Hydrogen in a spherical cavity with a screening cloud: Temple and Lehmann bounds

In atomic units, H = −½∇² − 1/r + 0.3 − 0.004r² acts in the 3D continuum region r < 5, with ψ = 0 at r = 5. The terms after the first two are the potential of a uniform cloud of charge −1 that fills the ball. Enclose E, the second level with ℓ = 0. Levels are counted within that sector.

Bounds, including intermediate ones, are rounded outwards (lower ones down, upper ones up). Gaps and percentages come from the printed numbers.

If E < ρ ≤ E₃, the third level, then (H − E)(H − ρ) ≥ 0. That gives Temple's E ≥ ⟨H⟩ − variance/(ρ − ⟨H⟩) whenever ⟨H⟩ < ρ. The terms 0.3 − 0.004r² are at least 0.2. Removing the wall at r = 5 lowers every level, to the Coulomb level n = 3, so E₃ ≥ −1²/(2·3²) + 0.2 ≥ 0.1444. A share 0.53 of the kinetic energy holds −1/r above its level n = 1, −0.5/0.53. The other 0.47 sees the empty cavity, whose third level exceeds 1.776, so E₃ ≥ 0.47·1.776 − 0.5/0.53 + 0.2 ≥ 0.09132. The tangent 1/r ≤ (1/8)/r² + 2 turns the empty cavity's Bessel order 1/2 into 0. That function's third positive zero exceeds 8.653, so E₃ ≥ 8.653²/50 − 2 + 0.2 ≥ −0.3026. For a higher floor, a polynomial with two nodes whose local energy Hψ/ψ is proved to exceed 1.317 shows that E₃ does too. Rounding down, take ρ = 1.31.

Put r = 5x and write the radial function as f(x). On 0 < x < 1,
  Hf = [−x f″ − 2f′ − (10 − 15x + 5x³)f]/(50x).
The measure is x² dx, and f needs f(1) = 0. The first three basis functions are
  f₁ = 1 − x,  Hf₁ = −(4/25)/x + 1/2 − (3/10)x − (1/10)x² + (1/10)x³
  f₂ = x − x²,  Hf₂ = −(1/25)/x − 2/25 + ½x − (3/10)x² − (1/10)x³ + (1/10)x⁴
  f₃ = x² − x³,  Hf₃ = −3/25 + (1/25)x + ½x² − (3/10)x³ − (1/10)x⁴ + (1/10)x⁵
i, j | ⟨fᵢ, fⱼ⟩ | ⟨fᵢ, Hfⱼ⟩ | ⟨Hfᵢ, Hfⱼ⟩
1, 1 | 1/30 | −1/1050 | 2311/630000
1, 2 | 1/60 | 3/2800 | 2543/1260000
2, 2 | 1/105 | 113/63000 | 3071/1732500
1, 3 | 1/105 | 71/63000 | 2213/1732500
2, 3 | 1/168 | 101/63000 | 23167/13860000
3, 3 | 1/252 | 131/86625 | 871999/450450000

The 2×2 secular equation 42000ε² − 15880ε − 3023 = 0 has roots −0.13915 and 0.51725 (rounded up), so E ≤ 0.51725. Lehmann's vector, which maximizes the Temple bound, is near
  f = f₁ − 3f₂ = 1 − 4x + 3x²,
  Hf = −(1/25)/x + 37/50 − (9/5)x + (4/5)x² + (2/5)x³ − (3/10)x⁴,
with ⟨H⟩ = 23/50 ≈ 0.4600 and variance 0.1828. Subtracting 0.1828/0.85 ≈ 0.2151 gives E ≥ 0.244.
The 3×3 secular equation ε³ − 1.78303ε² + 0.257073ε + 0.123597 ≈ 0 has roots −0.19335, 0.40742 and 1.5690 (rounded up), so E ≤ 0.40742. Lehmann's vector is near
  f = 10f₁ − 36f₂ + 21f₃ = 10 − 46x + 57x² − 21x³,
  Hf = −(4/25)/x + 134/25 − (504/25)x + (203/10)x² − (17/10)x³ − (57/10)x⁴ + (21/10)x⁵,
with ⟨H⟩ = 20114/49225 ≈ 0.40861 and variance 0.006270. Subtracting 0.006270/0.9014 ≈ 0.00696 gives E ≥ 0.40165.

More polynomials close the gap, which is given relative to Δ = E₃ − E ≈ 0.912:
functions | Ritz upper | Temple with Ritz's vector | Lehmann lower | gap/Δ | seconds
2 | 0.52 | 0.21 | 0.25 | 0.30 | 0.002
3 | 0.4075 | 0.3964 | 0.4023 | 0.0057 | 0.004
4 | 0.4054455 | 0.4054393 | 0.4054433 | 2.4e-6 | 0.005
5 | 0.40544464 | 0.40544297 | 0.40544393 | 7.8e-7 | 0.006
7 | 0.405444585 | 0.405444523 | 0.405444563 | 2.4e-8 | 0.008

The lower bound that each floor gives, with three functions:
floor | ρ | Lehmann
free atom | 0.1444 | no bound
shared kinetic energy | 0.09132 | no bound
inverse-square tangent | −0.3026 | no bound
local energy | 1.317 | 0.40241
At ρ = 1.31, raising the lower bound from 0.4023 to 0.405444563 closes 60% of the 3-function gap.

Local-energy bounds on the lowest level at four values of ℓ:
ℓ | lower | upper
0 | −0.20738 | −0.20737
1 | 0.27623 | 0.27624
2 | 0.58813 | 0.58814
3 | 0.92242 | 0.92243
So E lies above the lowest levels of ℓ = 0 and 1, and below every level of ℓ = 2 and 3.